Free energy of the four-level solid-on-solid model on the square-centred square–octagon lattice

The infinite square-centred square–octagon lattice has sites A to E in each cell (x,y). The bonds are A–B, A–C, A–D, A–E(0,−1), B–C, B–D(−1,0), B–E, C–D, C–E, D–E and their translates, where a bare letter means cell 0. Each site has a height h = 0 to 3, with steps gᵢⱼ = |hᵢ − hⱼ|, and eᵢ is 1 at either wall (h = 0 or 3) and 0 between them. The Boltzmann weight has a factor (4/5)^gᵢⱼ for each bond and 2^eᵢ for each site. Z sums these weights on a box of N sites with free boundaries. Bound p = lim (ln Z)/N, which is −βf per site.

Bounds are rounded outwards (lower ones down, upper ones up). Gaps and percentages come from the printed numbers.

Give the states 0, 1, 2, 3 independent probabilities (2/7, 3/14, 3/14, 2/7) on every site. By Gibbs–Bogoliubov, p is at least any state's entropy plus its mean log weight, here 1.37606 + (129/49) ln(4/5) + (4/7) ln 2, so p ≥ 1.1846.

Order the sites by y, then x, then letter, and write the weight as a product of one factor W per site, which depends on that site and on a few earlier ones, its shield. Summing over the last site turns its W into a number R(shield), and so on backwards, so each site multiplies Z by between min R and max R. Moving a positive factor from some sites in one W to their translates in another leaves p unchanged, and can make R more even. Each site is numbered 0, and its shield 1, 2, … is the first k of its list, but always includes those before the semicolon, with which it interacts.
A: E(0,−1); D(−1,0), E(1,−1), E(−1,0), E(2,−1)
B: A, D(−1,0); E(1,−1), E(−1,0), E(2,−1)
C: B, A; E(1,−1), E(−1,0), E(2,−1)
D: C, A; B, E(1,−1), E(2,−1)
E: D, C, B; E(−1,0), E(−2,0)
Shield states are listed up to reflecting the heights.

With nothing moved, only the sites that interact with site 0 matter.
A: W = (4/5)^g₀₁ · 2^e₀, so R(0) = 2 + 4/5 + 16/25 + 128/125 = 558/125, R(1) = 8/5 + 1 + 4/5 + 32/25 = 117/25.
B: W = (4/5)^(g₀₁ + g₀₂) · 2^e₀, so R(00) = 2.000 + 0.640 + 0.410 + 0.524 = 3.574, R(01) = R(10) = 1.600 + 0.800 + 0.512 + 0.655 = 3.567, R(02) = R(13) = 1.280 + 2×0.640 + 0.819 = 3.379, R(03) = 2×1.024 + 2×0.512 = 3.072, R(11) = 1.280 + 1 + 0.640 + 0.819 = 3.739, R(12) = 2×1.024 + 2×0.800 = 3.648.
C: W = (4/5)^(g₀₁ + g₀₂) · 2^e₀, so R(00) = 2.000 + 0.640 + 0.410 + 0.524 = 3.574, R(01) = R(10) = 1.600 + 0.800 + 0.512 + 0.655 = 3.567, R(02) = R(13) = 1.280 + 2×0.640 + 0.819 = 3.379, R(03) = 2×1.024 + 2×0.512 = 3.072, R(11) = 1.280 + 1 + 0.640 + 0.819 = 3.739, R(12) = 2×1.024 + 2×0.800 = 3.648.
D: W = (4/5)^(g₀₁ + g₀₂) · 2^e₀, so R(00) = 2.000 + 0.640 + 0.410 + 0.524 = 3.574, R(01) = R(10) = 1.600 + 0.800 + 0.512 + 0.655 = 3.567, R(02) = R(13) = 1.280 + 2×0.640 + 0.819 = 3.379, R(03) = 2×1.024 + 2×0.512 = 3.072, R(11) = 1.280 + 1 + 0.640 + 0.819 = 3.739, R(12) = 2×1.024 + 2×0.800 = 3.648.
E: W = (4/5)^(g₀₁ + g₀₂ + g₀₃) · 2^e₀. The 32 sums run from R(003) = 1.024 + 0.410 + 0.328 + 0.524 = 2.286 to R(111) = 1.024 + 1 + 0.512 + 0.524 = 3.060.
Hence, rounding outwards, 558/125 × 3.072 × 3.072 × 3.072 × 2.285 ≤ e^(5p) ≤ 117/25 × 3.740 × 3.740 × 3.740 × 3.061, and 1.137 ≤ p ≤ 1.324.

At k = 1, move factors from 1 of A to 0 of E; 1 of B to 0 of A; 3 of E to 0 of B; 2 of E to 0 of C; 1,2 of C to 0,1 of B; 1,2 of D to 0,2 of C; 2,3 of E to 0,1 of C and 1,2 of E to 0,1 of D.
A: W = (4/5)^g₀₁ · 2^e₀ · (19/18)^e₁ · (12/13)^e₀, so R(0) = 1.9487 + 0.8444 + 0.6756 + 0.9977 ≈ 4.466, R(1) = 1.4769 + 1 + 0.8000 + 1.1815 ≈ 4.458.
B: W = (4/5)^(g₀₁ + g₀₂) · 2^e₀ · (13/12)^(e₁ − g₀₁) · (18/19)^e₀, so R(00) = 2.053 + 0.640 + 0.378 + 0.423 = 3.494, R(01) = 3.444, R(02) = 3.206, R(03) = 1.0509 + 0.5120 + 0.4726 + 0.8266 ≈ 2.862, R(10) = 3.201, R(11) = 3.371, R(12) = 3.261, R(13) = 2.980.
C: W = (4/5)^(g₀₁ + g₀₂) · 2^e₀ · (20/21)^e₀ · (13/12)^g₁₂ · (15/16)^g₀₂ · (19/20)^g₀₁, so R(00) = 1.9048 + 0.5700 + 0.3249 + 0.3527 ≈ 3.152, R(01) = 3.350, R(02) = 3.340, R(03) = 3.179, R(10) = 3.347, R(11) = 3.275, R(12) = 0.882 + 0.813 + 0.823 + 0.894 = 3.412, R(13) = 3.337.
D: W = (4/5)^(g₀₁ + g₀₂) · 2^e₀ · (16/15)^g₁₂ · (19/20)^g₀₁, so R(00) = 2.0000 + 0.6080 + 0.3697 + 0.4495 ≈ 3.427, R(01) = 3.610, R(02) = 3.604, R(03) = 3.459, R(10) = 3.624, R(11) = 3.563, R(12) = 1.03765 + 0.85333 + 0.81067 + 0.98577 ≈ 3.687, R(13) = 3.620.
E: W = (4/5)^(g₀₁ + g₀₂ + g₀₃) · 2^e₀ · (18/19)^(e₀ − e₃) · (21/20)^e₂ · (20/19)^(g₁₂ + g₂₃). The 32 sums run from R(022) = 0.860 + 0.567 + 0.709 + 0.688 = 2.824 to R(030) = 1.4627 + 0.6176 + 0.4941 + 0.7489 ≈ 3.323.
Hence, rounding outwards, 4.458 × 2.862 × 3.152 × 3.427 × 2.824 ≤ e^(5p) ≤ 4.467 × 3.494 × 3.412 × 3.688 × 3.324, and 1.192 ≤ p ≤ 1.297.

Next, arbitrary moved factors are optimized for each side separately, the lower one by a local search. The upper bound is then the Markov entropy decomposition, which replaces the entropy per site by that of a site given its shield. Gaps are relative to Δ = p − 1.1750, the gain over uniformly random states, which is 0.0727 at the midpoint of the best bounds.
k | shield states | p ≥ | p ≤ | gap/Δ | time
1 | 58 | 1.227 | 1.271 | 61% | 0.3 s
2 | 64 | 1.237 | 1.260 | 32% | 0.3 s
3 | 160 | 1.2446 | 1.2508 | 8.5% | 0.4 s
4 | 640 | 1.24749 | 1.24782 | 0.45% | 1 s
5 | 2,560 | 1.247606 | 1.247705 | 0.14% | 16 s

The Bethe approximation, 1.2361, lies 16% of Δ below the best lower bound. At k = 3, the upper bound is 1.324 with nothing moved, 1.2991 with one-site factors, 1.2509 with pairs and 1.2508 with triples, as with all factors.

The local distribution that attains the k = 5 upper bound has, uncertified, ⟨gᵢⱼ⟩ = 1.033 and ⟨eᵢ⟩ = 0.626, against 1.316 and 0.571 in the product state. With the weight 2^(eᵢ) changed to w^(eᵢ), w = 100/51 gives p ≤ 1.235379 and w = 51/25 gives p ≤ 1.260156. As p is convex in ln w, with slope ⟨eᵢ⟩, chords to p ≥ 1.247606 prove 0.617 ≤ ⟨eᵢ⟩ ≤ 0.634, averaged over sites.